Consistent marginals for the transverse-field Ising ladder

Each cell n ∈ ℤ has two spins ½, with Pauli matrices (Xₙ, Yₙ, Zₙ) and (X′ₙ, Y′ₙ, Z′ₙ), and

H = Σₙ [−XₙXₙ₊₁ − X′ₙX′ₙ₊₁ − XₙX′ₙ − Zₙ − Z′ₙ].

Bound the ground-state energy per cell, e, by requiring a cluster's density matrix to look translation invariant.

Gaps and percentages come from the printed, rounded numbers, unless stated otherwise.

On the consecutive sites 1, 1′, 2, 2′, 3 (written 1…3), sharing each term equally among its copies gives

K = −(1/2) (X₁X₂ + X₂X₃ + X₁X′₁ + X₂X′₂ + Z′₁ + Z′₂) − X′₁X′₂ − (1/3) (Z₁ + Z₂ + Z₃),

whose translates add up to H. The sectors of K begin at −3.39082 for even parity of the number of steps down from all spins up and −3.353 for odd. So e ≥ −3.3909 (bounds are verified and rounded outwards). Averaged over translations, the true state has the same reduced density matrix (marginal) on sites 1, 1′, 2 and on 2, 2′, 3, and minimizing ⟨K⟩ under that condition raises the bound to −3.3571. To see what matters, each row below requires one more operator to have the same mean on all its copies in the cluster. Each was picked for its gain and simplicity, from up to 13 tried at that step.

operator | copies' means in the previous optimal density matrix | e ≥ | part of the full gain so far | lost if only this row is dropped (from unrounded values)
Zₙ | 0.39, 0.31, 0.61 | −3.3601 | 91% | 30%
ZₙZ′ₙZₙ₊₁ | 0.198, 0.237 | −3.35881 | 95% | 4%
XₙX′ₙZₙ₊₁ | 0.301, 0.279 | −3.3576 | 99% | 4%

The multipliers of these conditions add terms that cancel between translates. Rounded, they give the certificate

K′ = −0.5 X₁X₂ − 0.5 X₂X₃ − X′₁X′₂ − 0.5 X₁X′₁ − 0.5 X₂X′₂ − 0.35 Z₁ − 0.6 Z₂ − 0.05 Z₃ − 0.5 Z′₁ − 0.5 Z′₂ − 0.05 Z₁Z′₁Z₂ + 0.05 Z₂Z′₂Z₃ + 0.1 X₁X′₁Z₂ − 0.1 X₂X′₂Z₃.

The sectors of K′ begin at −3.3583 for even parity and −3.346 for odd. So e ≥ −3.3583. The last row's −3.3576 uses the multipliers before rounding, and the full −3.3571 uses all the conditions, in separate certificates.

On sites 1…3′, equal shares give −3.3629, and equal marginals on 1…2′ and on 2…3′ give −3.3450.

operator | copies' means in the previous optimal density matrix | e ≥ | part of the full gain so far | lost if only this row is dropped (from unrounded values)
XₙX′ₙ | 0.831, 0.908, 0.831 | −3.3518 | 62% | 4%
ZₙZ′ₙ | 0.231, 0.154, 0.231 | −3.3481 | 83% | 10%
YₙY′ₙ | −0.055, −0.058, −0.055 | −3.3467 | 91% | 1%
YₙY′ₙZₙ₊₁ | −0.076, −0.053 | −3.3464 | 92% | 2%
YₙY′ₙZ′ₙ₊₁ | −0.072, −0.051 | −3.3462 | 93% | 2%
XₙX′ₙYₙ₊₁Y′ₙ₊₁ | −0.037, −0.028 | −3.3460 | 94% | 3%
YₙY′ₙXₙ₊₁X′ₙ₊₁ | −0.031, −0.034 | −3.3456 | 97% | 2%

Rounded, the multipliers of these conditions give

K″ = −0.5 X₁X₂ − 0.5 X₂X₃ − 0.5 X′₁X′₂ − 0.5 X′₂X′₃ − 0.04 X₁X′₁ − 0.7 X₂X′₂ − 0.26 X₃X′₃ − 0.34 Z₁ − 0.32 Z₂ − 0.34 Z₃ − 0.34 Z′₁ − 0.32 Z′₂ − 0.34 Z′₃ + 0.44 Z₁Z′₁ − 0.74 Z₂Z′₂ + 0.3 Z₃Z′₃ + 0.1 Y₁Y′₁ − 0.22 Y₂Y′₂ + 0.12 Y₃Y′₃ + 0.1 Y₁Y′₁Z₂ − 0.1 Y₂Y′₂Z₃ + 0.1 Y₁Y′₁Z′₂ − 0.1 Y₂Y′₂Z′₃ − 0.1 X₁X′₁Y₂Y′₂ + 0.1 X₂X′₂Y₃Y′₃ + 0.32 Y₁Y′₁X₂X′₂ − 0.32 Y₂Y′₂X₃X′₃.

The sectors of K″ begin at −3.34592 for even parity and −3.34641 for odd. So e ≥ −3.3465. The last row's −3.3456 uses the multipliers before rounding, and the full −3.3450 uses all the conditions, in separate certificates.

Matrix-product states of bond dimension χ give e ≤ −3.3365 (χ = 2) and −3.3382 (χ = 4 to 32). The best product state found has −3.33333, so the correlation energy is about 0.00487. The table's three lower bounds impose no condition, equal means for the terms of H, and equal marginals. The gap from the third to −3.3382 is given relative to the correlation energy.

best cluster tried of each length | states | no condition | terms of H | marginals | gap | time
1…2′ | 16 | −3.388 | −3.388 | −3.388 | 10× | 0.4 s
1…3 | 32 | −3.3909 | −3.3587 | −3.3571 | 388% | 0.03 s
1…3′ | 64 | −3.3629 | −3.3458 | −3.3450 | 140% | 0.03 s
1…4 | 128 | −3.380 | −3.3422 | −3.3405 | 47% | 0.2 s
1…4′ | 256 | −3.358 | −3.3402 | −3.3396 | 29% | 0.8 s

Hence −3.3396 ≤ e ≤ −3.3382. The lower bound comes from the marginals on sites 1…4′, by a separate certificate that is not printed. On sites 1…4′, operators outside H close 30% of the gap left at −3.3402.

uncertified mean | optimum on 5 spins | on 8 | trial state
XₙXₙ₊₁ | 0.864 | 0.881 | 0.884
X′ₙX′ₙ₊₁ | 0.874 | 0.881 | 0.884
XₙX′ₙ | 0.851 | 0.881 | 0.884
Zₙ | 0.384 | 0.348 | 0.343
Z′ₙ | 0.384 | 0.348 | 0.343
ZₙZ′ₙZₙ₊₁ | 0.193 | 0.079 | 0.063
XₙX′ₙZₙ₊₁ | 0.288 | 0.295 | 0.295

The optimum has entropy under 0.01 bits on sites 1…3 but 1.01 on 1, 1′, 2, a drop that no translation-invariant state can have. On 1…4′ the drop is 0.99 bits.

With coefficient g on O = Zₙ + Z′ₙ, equal marginals within sites 1…4 and freshly optimized trial states with χ ≤ 16 give:

g | e ≥ | e ≤ | product state | gap | ⟨O⟩ at the optimum | in the trial state
−0.25 | −3.020852 | −3.020851 | −3.020833 | too little correlation energy | 0.167 | 0.167
−0.5 | −3.083640 | −3.083626 | −3.083333 | 4.8% | 0.336 | 0.336
−1 | −3.3405 | −3.3382 | −3.33333 | 47% | 0.702 | 0.687
−1.5 | −3.805 | −3.777 | −3.750 | 104% | 1.173 | 1.083
−2 | −4.507 | −4.456 | −4.333 | 41% | 1.597 | 1.649